Proving Temple's hypothesis for ¹A₁, ³A₁ and ³B₂ in CH₂⁶⁺ (isosceles triangle with apex angle 120°, R = 1 bohr)

Two electrons move in the continuum around fixed nuclei: H(1) and H(2) are each a distance R from C, at an angle of 120°, where R = 1. In atomic units Ĥ = h₁ + h₂ + 1/r₁₂, with h = −∇²/2 − 1/r_H(1) − 6/r_C − 1/r_H(2). Energies omit the nuclear repulsion, 2·6/1 + 1/1.732 ≈ 12.577. The point group is C2v, with H(1) at (0, 0.87, −0.38), C at (0, 0, 0.13) and H(2) at (0, −0.87, −0.38). In each of the sectors ¹A₁ (totally symmetric), ³A₁ and ³B₂ (transforming like y), the levels are E₀ ≤ E₁ ≤ …, with each multiplet counted once. How much repulsion must a bound on E₁ keep for Temple's inequality to bound E₀?

Bounds are rounded outwards (lower ones and ρ down, upper ones up). Gaps and widths come from the printed numbers, and the gaps are rounded up.

For a normalized ψ of K symmetrized correlated Gaussians, λ = ⟨Ĥ⟩ is an upper bound and r = (Ĥ − λ)ψ is the residual. If λ < ρ ≤ E₁, then (Ĥ − E₀)(Ĥ − ρ) ≥ 0, which gives Temple's E₀ ≥ λ − ‖r‖²/(ρ − λ). Even with half its kinetic energy, h is certified to stay above −40. So with T the electrons' kinetic energy and any s > 0, Ĥ + c ≥ (T + s)/2 for c = 80 + s/2. Dividing the product by Ĥ + c discounts the residual's short wavelengths, and gives the weighted bound E₀ ≥ λ − μ(ρ + c)/(ρ − λ) for a certified μ ≥ 2⟨r|(T + s)⁻¹|r⟩. Both norms are rounded up far enough to cover the rounding of λ.

The states of h below −1.59 are counted by the eigenvalues above 1 of its Birman–Schwinger kernel. Expanding that in 1950 Sturmians, with a bound on the rest, shows that eigenvalue number 31 is at most 0.917, so there are only 30: 13×a₁ + 7×b₂ + 7×b₁ + 3×a₂. Gaussian orbitals |i⟩ approximate those, and 4×b₂ + 7×a₁ + 3×b₁ + a₂ more, marked °, allow for correlation. Bounds on their residuals prove h ≥ Σ eᵢ|i⟩⟨i| − 1.59(1 − P), where P projects on all 45. These are the main ones used below, with their radius about the centre of charge, their mean inverse distance from each kind of centre (which shows where they sit) and their e:

orbital | √⟨r²⟩ | ⟨1/r_H(1)⟩ | ⟨1/r_C⟩ | e
1a₁ | 0.313 | 1.00 | 6.00 | −20.004
2a₁ | 0.886 | 1.21 | 1.56 | −6.790
1b₂ | 0.871 | 1.21 | 1.51 | −6.770
3a₁ | 1.0 | 0.77 | 1.58 | −5.999
2b₂ | 1.4 | 0.97 | 0.93 | −3.704
4a₁ | 1.4 | 0.94 | 0.87 | −3.635
5a₁ | 1.6 | 0.73 | 0.84 | −3.354
3b₂ | 1.9 | 0.65 | 0.77 | −3.195
6a₁ | 1.8 | 0.63 | 0.77 | −3.186
7a₁ | 2.1 | 0.49 | 0.75 | −2.925
4b₂ | 2.4 | 0.58 | 0.52 | −2.094
5b₂ | 2.6 | 0.49 | 0.49 | −2.009
13a₁ | 3.6 | 0.32 | 0.44 | −1.726
8b₂° | 2.0 | 0.93 | 1.11 | −0.754
14a₁° | 2.0 | 0.88 | 1.18 | −0.683
16a₁° | 2.0 | 0.74 | 1.31 | −0.358
20a₁° | 0.50 | 1.00 | 9.93 | 14.648

Without repulsion a configuration has its bare energy, the sum of its e. A state with an electron outside P is only known to lie above −20.004 − 1.59 = −21.594, a ceiling on every bound from these orbitals. Bazley's projection restores part of the repulsion: by Cauchy–Schwarz, 1/r₁₂ is at least the operator that is (Q r₁₂ Q)⁻¹ on a set Q of configurations and 0 elsewhere, so that replacement lowers every level. A bound is set either by an eigenvalue of the matrix inside Q or by something left outside. Q starts from the lowest two configurations. Each later step adds the lowest one outside if that holds the bound down, and otherwise the one that gains most at that step. The first few give a certificate: with their bare energies D on a diagonal and a rounded matrix M ≥ Q r₁₂ Q, completing squares in D + M⁻¹ − x leaves as many negative ones as there are eigenvalues below x. That is done with the exact M⁻¹ and shown rounded, without terms under 0.0005, and rounding M and x can leave it a little below the table's row for the same configurations. The conclusions use each table's last row, and not these short certificates. Each table also shows how far below λ the two bounds on E₀ fall with that ρ, rounded up.

¹A₁ has 20·21/2 (a₁⊗a₁) + 11·12/2 (b₂⊗b₂) + 10·11/2 (b₁⊗b₁) + 4·5/2 (a₂⊗a₂) = 341 configurations. With K = 128 (13 s), λ = −36.4116403, ‖r‖² = 6.08, s = 20, c = 90 and μ = 2.30×10⁻⁶.

added to Q | its bare energy | ρ set by | ρ | ρ − λ | Temple gap | weighted gap
nothing |  | 1a₁ 2a₁ | −26.794 | 9.6176403 | 0.633 | 0.0000152
(1a₁)² | −20.004 − 20.004 = −40.008 | 1a₁ 2a₁ | −26.794 | 9.6176403 | 0.633 | 0.0000152
1a₁ 2a₁ | −20.004 − 6.790 = −26.794 | 1a₁ 3a₁ | −26.003 | 10.4086403 | 0.585 | 0.0000142
1a₁ 3a₁ | −20.004 − 5.999 = −26.003 | Q's matrix | −25.652 | 10.7596403 | 0.566 | 0.0000138
1a₁ 5a₁ | −20.004 − 3.354 = −23.358 | Q's matrix | −25.622 | 10.7896403 | 0.564 | 0.0000138
1a₁ 6a₁ | −20.004 − 3.186 = −23.190 | Q's matrix | −25.603 | 10.8086403 | 0.563 | 0.0000138
1a₁ 14a₁° | −20.004 − 0.683 = −20.687 | Q's matrix | −25.583 | 10.8286403 | 0.562 | 0.0000137
all 341 |  | Q's matrix | −25.413 | 10.9986403 | 0.553 | 0.0000136

Dropping the repulsion already gives ρ > λ. For the first three, with x = −25.655:

rows of M | rows of M⁻¹, to four decimals | diagonal of D + M⁻¹ − x
0.366  −0.081  0.075 | 2.8287  0.2354  −0.2164 | −11.5243
−0.081  0.897  −0.083 | 0.2354  1.1441  0.0869 | 0.0051
0.075  −0.083  0.890 | −0.2164  0.0869  1.1499 | 0.8019

The quadratic form is about −11.524(v₁ − 0.020v₂ + 0.019v₃)² + 0.806(v₃ + 0.102v₂)² + 0.0015v₂². Outside Q nothing is below 1a₁ 4a₁ at −23.639, so E₁ ≥ −25.655, against the table's −25.652.

³A₁ has 20·19/2 (a₁⊗a₁) + 11·10/2 (b₂⊗b₂) + 10·9/2 (b₁⊗b₁) + 4·3/2 (a₂⊗a₂) = 296 configurations. With K = 256 (45 s), λ = −25.574694, ‖r‖² = 5.20, s = 20, c = 90 and μ = 1.10×10⁻⁵.

added to Q | its bare energy | ρ set by | ρ | ρ − λ | Temple gap | weighted gap
nothing |  | 1a₁ 3a₁ | −26.003 | −0.428306 | no bound | no bound
1a₁ 2a₁ | −20.004 − 6.790 = −26.794 | Q's matrix | −25.716 | −0.141306 | no bound | no bound
1a₁ 3a₁ | −20.004 − 5.999 = −26.003 | Q's matrix | −24.905 | 0.669694 | 7.77 | 0.001070
1a₁ 7a₁ | −20.004 − 2.925 = −22.929 | Q's matrix | −24.871 | 0.703694 | 7.39 | 0.001019
1a₁ 16a₁° | −20.004 − 0.358 = −20.362 | Q's matrix | −24.854 | 0.720694 | 7.22 | 0.000995
1a₁ 13a₁ | −20.004 − 1.726 = −21.730 | Q's matrix | −24.833 | 0.741694 | 7.02 | 0.000967
1a₁ 20a₁° | −20.004 + 14.648 = −5.356 | Q's matrix | −24.825 | 0.749694 | 6.94 | 0.000957
all 296 |  | Q's matrix | −24.757 | 0.817694 | 6.36 | 0.000878

In this order it takes two configurations to lift ρ above λ. For the first three, with x = −24.873:

rows of M | rows of M⁻¹, to four decimals | diagonal of D + M⁻¹ − x
0.929  −0.067  0.015 | 1.0821  0.0792  0.0024 | −0.8389
−0.067  0.923  −0.264 | 0.0792  1.1332  0.1538 | 0.0032
0.015  −0.264  1.937 | 0.0024  0.1538  0.5372 | 2.4812

The quadratic form is about 2.481(v₃ + 0.001v₁ + 0.062v₂)² − 0.839(v₁ − 0.094v₂)² + 0.0011v₂². Outside Q nothing is below 1a₁ 4a₁ at −23.639, so E₁ ≥ −24.873, against the table's −24.871.

³B₂ has 20·11 (a₁⊗b₂) + 10·4 (b₁⊗a₂) = 260 configurations. With K = 128 (13 s), λ = −25.464127, ‖r‖² = 5.42, s = 20, c = 90 and μ = 1.83×10⁻⁵.

added to Q | its bare energy | ρ set by | ρ | ρ − λ | Temple gap | weighted gap
nothing |  | 1a₁ 2b₂ | −23.708 | 1.756127 | 3.09 | 0.000691
1a₁ 1b₂ | −20.004 − 6.770 = −26.774 | 1a₁ 2b₂ | −23.708 | 1.756127 | 3.09 | 0.000691
1a₁ 2b₂ | −20.004 − 3.704 = −23.708 | 1a₁ 3b₂ | −23.199 | 2.265127 | 2.40 | 0.000540
1a₁ 3b₂ | −20.004 − 3.195 = −23.199 | Q's matrix | −22.955 | 2.509127 | 2.17 | 0.000489
1a₁ 8b₂° | −20.004 − 0.754 = −20.758 | Q's matrix | −22.942 | 2.522127 | 2.15 | 0.000487
1a₁ 4b₂ | −20.004 − 2.094 = −22.098 | Q's matrix | −22.926 | 2.538127 | 2.14 | 0.000484
1a₁ 5b₂ | −20.004 − 2.009 = −22.013 | Q's matrix | −22.911 | 2.553127 | 2.13 | 0.000481
all 260 |  | Q's matrix | −22.869 | 2.595127 | 2.09 | 0.000474

Dropping the repulsion already gives ρ > λ. For the first three, with x = −22.956:

rows of M | rows of M⁻¹, to four decimals | diagonal of D + M⁻¹ − x
0.876  −0.148  −0.219 | 1.1986  0.1222  0.1456 | −2.6194
−0.148  1.364  0.074 | 0.1222  0.7473  −0.0164 | −0.0047
−0.219  0.074  1.741 | 0.1456  −0.0164  0.5934 | 0.3504

The quadratic form is about −2.619(v₁ − 0.047v₂ − 0.056v₃)² + 0.358(v₃ − 0.027v₂)² + 0.0007v₂². Outside Q nothing is below 1a₁ 4b₂ at −22.098, so E₁ ≥ −22.956, against the table's −22.955.

Below, E₀ is enclosed by λ and the smallest gap. Separate Ritz calculations bound E₁ from above. The width of E₀'s enclosure is given relative to the ionization energy (the ion's ground energy, from a separate trial function, less this level's upper bound: −20.002 + 36.411 = 16.409 for ¹A₁, −20.002 + 25.574 = 5.572 for ³A₁, −20.002 + 25.464 = 5.462 for ³B₂).

sector | leading configurations of E₀ → E₁ (uncertified) | E₀ | width | E₁ | E₁ − E₀
¹A₁ | (1a₁)² (99%) → 1a₁ 2a₁ (96%) | [−36.4116539, −36.4116403] | 0.000083% | [−25.413, −25.365] | [10.998, 11.047]
³A₁ | 1a₁ 2a₁ (97%) → 1a₁ 3a₁ (97%) | [−25.575572, −25.574694] | 0.016% | [−24.757, −24.742] | [0.817, 0.834]
³B₂ | 1a₁ 1b₂ (98%) → 1a₁ 2b₂ (96%) | [−25.464601, −25.464127] | 0.0087% | [−22.869, −22.849] | [2.595, 2.616]

The second Ritz value of ψ's Gaussians, −25.181 in ¹A₁ and −22.740 in ³B₂, is above E₁ and would be a false ρ. The lowest triplet is ³A₁, as the same methods give ³B₂ ≥ −25.464601, ³B₁ ≥ −24.895 and ³A₂ ≥ −22.638.